Local energies of the spin-1 XXZ chain with single-ion anisotropy and a field along z

Each site n ∈ ℤ has a spin Sₙ of length 1 (ħ = 1), and

H = Σₙ [SˣₙSˣₙ₊₁ + SʸₙSʸₙ₊₁ + 2 SᶻₙSᶻₙ₊₁ + (Sᶻₙ)² − Sᶻₙ].

Bound the ground-state energy per site, e, by Barta's inequality with Jastrow functions.

Bounds are rounded outwards (lower ones down, upper ones and ⟨H⟩ up), but values after ≈ are rounded to the nearest. Gaps come from the printed bounds.

Turning S₁, S₃, … by π about z leaves no positive off-diagonal element. The ground state is then nonnegative, so for any ψ > 0, e is an average of the local energy Hψ/ψ per site over configurations, and at least its minimum. For spins of length s and z component m, put ψ = φ Π √binomial(2s, s + m). A step from m to m ± 1 then contributes s ∓ m in place of a square root. In patterns, +, 0 and − are m = 1, 0 and −1.

For φ = 1 the local energy is 2 on the repeated pattern +, −1 on 0, 4 on −, −3 on +−, −2 on +0+− and −1.5 on +−0−, and a search of all patterns finds nothing lower than −3.

For φ = Πₙ u^((Sᶻₙ)²), lowering Sᶻₙ and raising Sᶻₙ₊₁ multiplies φ by u^(−2Sᶻₙ + 2Sᶻₙ₊₁ + 2) (with the values before the move).

pattern | local energy | at u = 7/5
+ | 2 | 2.0000
0 | −u² | −1.9600
− | 4 | 4.0000
+0 | −1 | −1.0000
+− | −1 − 2u⁻² | −2.0204
+0+− | −1 − u⁻² | −1.5102

Each piece of the local energy depends on at most two consecutive spins, so a configuration is a path through overlapping words, and the lowest is a cycle. The table shows a few, including the lowest from a search of them all, the pattern +−, so e ≥ −99/49 ≈ −2.0204. In units of 1/1225, the pieces that depend on a word's last spin and on none later add up to 2450 on ++, −1225 on +0, −1250 on +−, −1225 on 0+, −2401 on 00, 1225 on 0−, −3700 on −+, −1225 on −0, 4900 on −−. With V equal to 0 on +, 0 on 0, −1225 on −, adding V(word without its first spin) − V(word without its last) brings each to −2475 or more.

For φ = Πₙ u^((Sᶻₙ)²) v^(SᶻₙSᶻₙ₊₁), lowering Sᶻₙ and raising Sᶻₙ₊₁ multiplies φ by u^(−2Sᶻₙ + 2Sᶻₙ₊₁ + 2) v^(−Sᶻₙ₋₁ + Sᶻₙ − Sᶻₙ₊₁ + Sᶻₙ₊₂ − 1).

pattern | local energy | at u = 8/9, v = 5/9
+ | 2 | 2.0000
0 | −u²v⁻¹ | −1.4222
− | 4 | 4.0000
+0 | −v | −0.5556
+− | −1 − 2u⁻²v³ | −1.4340
++−− | 1 − u⁻²v⁻¹ | −1.2781
+000 | −0.5 − 0.25(u²v⁻² + u²) | −1.3375

With words of four spins, the search finds no cycle below the pattern +−, so e ≥ −413/288 ≈ −1.4340.

For φ = Πₙ u^((Sᶻₙ)²) v^(SᶻₙSᶻₙ₊₁) w^(SᶻₙSᶻₙ₊₂) t^(SᶻₙSᶻₙ₊₃), lowering Sᶻₙ and raising Sᶻₙ₊₁ multiplies φ by u^(−2Sᶻₙ + 2Sᶻₙ₊₁ + 2) v^(−Sᶻₙ₋₁ + Sᶻₙ − Sᶻₙ₊₁ + Sᶻₙ₊₂ − 1) w^(−Sᶻₙ₋₂ + Sᶻₙ₋₁ − Sᶻₙ₊₂ + Sᶻₙ₊₃) t^(−Sᶻₙ₋₃ + Sᶻₙ₋₂ − Sᶻₙ₊₃ + Sᶻₙ₊₄).

pattern | local energy | at u = 3/4, v = 8/19, w = 21/25, t = 17/19
+ | 2 | 2.0000
0 | −u²v⁻¹ | −1.3359
− | 4 | 4.0000
+0 | −vw⁻²t² | −0.4777
+− | −1 − 2u⁻²v³w⁻⁴t⁴ | −1.34165
++−+−− | 1/3 − (1/3)(u⁻²v⁻¹w⁴t⁻⁴ + u⁻²v³t⁻⁴) − (2/3)u⁻²v | −1.3281
+00000+− | −0.25 − 0.5u⁻²v²w⁻¹ − 0.25vw⁻²t − 0.125(u²v⁻²w²t⁻² + u²v⁻¹w⁻¹t³ + u²v⁻¹wt⁻³ + u²w⁻²t²) | −1.3387
+0000000 | −0.25 − 0.125(u²v⁻²w + u²v⁻¹w⁻¹t + u²v⁻¹t⁻¹ + u²v⁻¹t + u²v⁻¹wt⁻¹ + u²w⁻¹) | −1.3376

With words of eight spins, the search finds no cycle below the pattern +−, so e ≥ −1.3417.

A matrix-product state of bond dimension 32 gives e ≤ −1.266. Each row below optimizes one factor for every product of z components of its type, but for the conserved total, whose factor affects only ⟨H⟩ and is tuned for that. The factors printed above were simplified, so a row of the same type can do better. A gap is the distance to −1.266 as a fraction of that bound's depth below the infinite-temperature energy of 2/3.

products | factors | e ≥ | gap | some lowest patterns | ⟨H⟩ in ψ | time without ⟨H⟩
one site | 1 | −2.00001 | 38% | 0, +− | −0.303 | 0.01 s
pairs, distance ≤ 1 | 2 | −1.415 | 7.7% | 0, +−, ++−− | −1.091 | 0.03 s
pairs, distance ≤ 2 | 3 | −1.415 | 7.7% | 0, +−, ++−− | −1.025 | 0.01 s
pairs, distance ≤ 3 | 4 | −1.339 | 3.8% | +−, ++−+−−, +00000+− | −1.150 | 0.05 s
pairs, distance ≤ 4 | 5 | −1.339 | 3.8% | +−, ++−+−−, +00000 | not computed | 0.4 s
degree ≤ 4, distance ≤ 2 | 13 | −1.368 | 5.3% | 0, +−, ++−− | −0.981 | 0.1 s
degree ≤ 4, distance ≤ 3 | 26 | −1.306 | 2.1% | +−, +++−−−, +00000 | −1.176 | 0.6 s

So local energies and that state give −1.306 ≤ e ≤ −1.266. The lower bound comes from the optimized factors of the row “degree ≤ 4, distance ≤ 3”, by a separate certificate that is not printed. For comparison, locally translation-invariant density matrices on five spins give e ≥ −1.298 (0.3 s), a gap of 0.032, which is 1.3 times narrower than the 0.040 of local energies. Altogether, with those density matrices, −1.298 ≤ e ≤ −1.266.